Quantum bond vibrations in a C₁₃H₁₁⁺ skeleton with two six-membered rings

In a Su–Schrieffer–Heeger model without Coulomb terms, 12 π electrons in all, each of spin ½, move on 13 carbon atoms, bonded along 1–2–3–4–5–6–7–8–9–10–11, 3–13–12–6, 5–10. The one-electron matrix h has −t on each of the 14 bonds, and each t is the coordinate of its own untruncated oscillator, with the potential (t − 1)²/κ and the quantum ω. In units of an unstrained bond's hopping, κ = 0.4 and ω = 0.1. Enclose the ground energy E, counted from the free oscillators' zero-point energy.

Bounds are rounded outwards (lower ones down, upper ones up), and both terms of a bond's energy are rounded so as to lower it. The tables' gaps come from the printed numbers.

At t = 1, det(x + h) = x(x¹² − 14x¹⁰ + 72x⁸ − 173x⁶ + 203x⁴ − 109x² + 21). The occupied Hückel levels are −2.383, −1.863, −1.478, −1.221, −0.854, −0.670, which before rounding give −16.936. A Lewis structure that doubles 2–3, 4–5, 6–7, 8–9, 10–11, 12–13, at t = 1.4, gives E ≤ −6·2.4 = −14.4.

At any geometry the electrons' energy is at least −tr|X| − μ, with X = h − μ, and tr|X| ≤ tr(A + XA⁻¹X)/2 for every matrix A > 0. That is quadratic in the t's, so H lies above a set of softened harmonic oscillators. For μ = 0 and a diagonal A, each atom adds −A/2. A bond gains −ct², with c the mean of 1/A on its two atoms, and its ground energy is −c/(1 − κc) + (ω/2)(√(1 − κc) − 1).
A = 1.9, as in McClelland's bound, gives E ≥ −13·0.95 − 14(0.6667 + 0.0056) = −21.7622. Better, take A = 1.3 on the two atoms with one bond, 1.8 on the seven atoms with two bonds and 2.2 on the four atoms with three bonds:
one bond of type 1–2: c = 155/234, 1 − κc = 86/117, energy −0.9012 − 0.0072
one bond of type 1–3: c = 175/286, 1 − κc = 108/143, energy −0.8102 − 0.0066
three bonds of type 2–2: c = 5/9, 1 − κc = 7/9, energy −0.7143 − 0.006
seven bonds of type 2–3: c = 50/99, 1 − κc = 79/99, energy −0.633 − 0.0054
two bonds of type 3–3: c = 5/11, 1 − κc = 9/11, energy −0.5556 − 0.0048
So E ≥ −(2·1.3 + 7·1.8 + 4·2.2)/2 − 1·0.9084 − 1·0.8168 − 3·0.7203 − 7·0.6384 − 2·0.5604 = −21.4757.

From above, relaxing the bonds to t = 1 + κp, with p the bond order, moves the levels to −2.92, −2.30, −1.83, −1.55, −1.11, −0.90, at an elastic cost of 2.148. From the unrounded levels, that determinant gives E ≤ −19.075, and mixing in states with one phonon and one electron–hole pair gives E ≤ −19.106 (40 ms). The unrounded levels' HOMO–LUMO gap goes from 0.670 to 0.901. The tables give upper minus lower bound relative to the upper bound's gain over Hückel, here 2.170. The choice A = |X|, with μ at the Fermi level, makes the inequality exact at one geometry. At the relaxed one its diagonal is 1.27, 1.69, 1.96, 1.59, 1.93, 1.97, 1.59, 1.70, 1.58, 2.02, 1.11, 1.63, 1.64. The first two rows are worked above, and each later bound is a separate certificate with a full matrix A.
A | E ≥ | gap
a number | −21.7622 | 122%
by number of bonds | −21.4757 | 109%
|X| with every t ≈ 1.24 | −19.267 | 7.4%
|X| at the relaxed geometry | −19.206 | 4.6%
optimized (70 ms) | −19.203 | 4.5%

At the relaxed geometry the comparison potential touches the true one and is convex, so for classical nuclei that geometry is the global minimum (to 10⁻⁶ in energy). The optimized A leaves frequencies of 0.70, 0.75, 0.76, 0.78, 0.79, 0.81, 0.82, 0.84, 0.85, 0.86, 0.87, 0.88, 0.89, 0.90 times ω. Against the determinant it loses 0.128, 1.4% of that in the potential's minimum and 98.6% in zero-point energy, while the phonon admixture gains 0.031. Uncertified:
bonds | Hückel p | relaxed t | mean t in the lower bound
1–2 | 0.90 | 1.37 | 1.36
2–3 | 0.42 | 1.15 | 1.15
3–4 | 0.62 | 1.26 | 1.25
3–13 | 0.56 | 1.23 | 1.22
4–5 | 0.63 | 1.25 | 1.25
5–6 | 0.52 | 1.21 | 1.21
5–10 | 0.43 | 1.16 | 1.16
6–7 | 0.55 | 1.22 | 1.22
6–12 | 0.55 | 1.22 | 1.21
7–8 | 0.66 | 1.26 | 1.26
8–9 | 0.68 | 1.27 | 1.27
9–10 | 0.53 | 1.20 | 1.20
10–11 | 0.69 | 1.29 | 1.29
12–13 | 0.73 | 1.29 | 1.29

one change | range of relaxed t | E ≥, relaxed A | E ≥, optimized A | E ≤ | gap
ω = 0.03 | as above | −19.115 | −19.115 | −19.085 | 1.4%
ω = 0.3 | as above | −19.466 | −19.447 | −19.158 | 13%
ω = 0.5 | as above | −19.725 | −19.681 | −19.201 | 21%
ω = 1 | as above | −20.375 | −20.231 | −19.288 | 40%
κ = 0.1 | 1.04 to 1.09 | −17.506 | −17.505 | −17.478 | 5.0%
κ = 0.2 | 1.08 to 1.18 | −18.073 | −18.072 | −18.020 | 4.8%
κ = 0.3 | 1.12 to 1.27 | −18.640 | −18.638 | −18.563 | 4.6%
κ = 1.2 | 1.39 to 2.13 | −23.740 | −23.718 | −23.464 | 3.9%
κ = 1.5 | 1.45 to 2.42 | unstable | −25.420 | −25.107 | 3.8%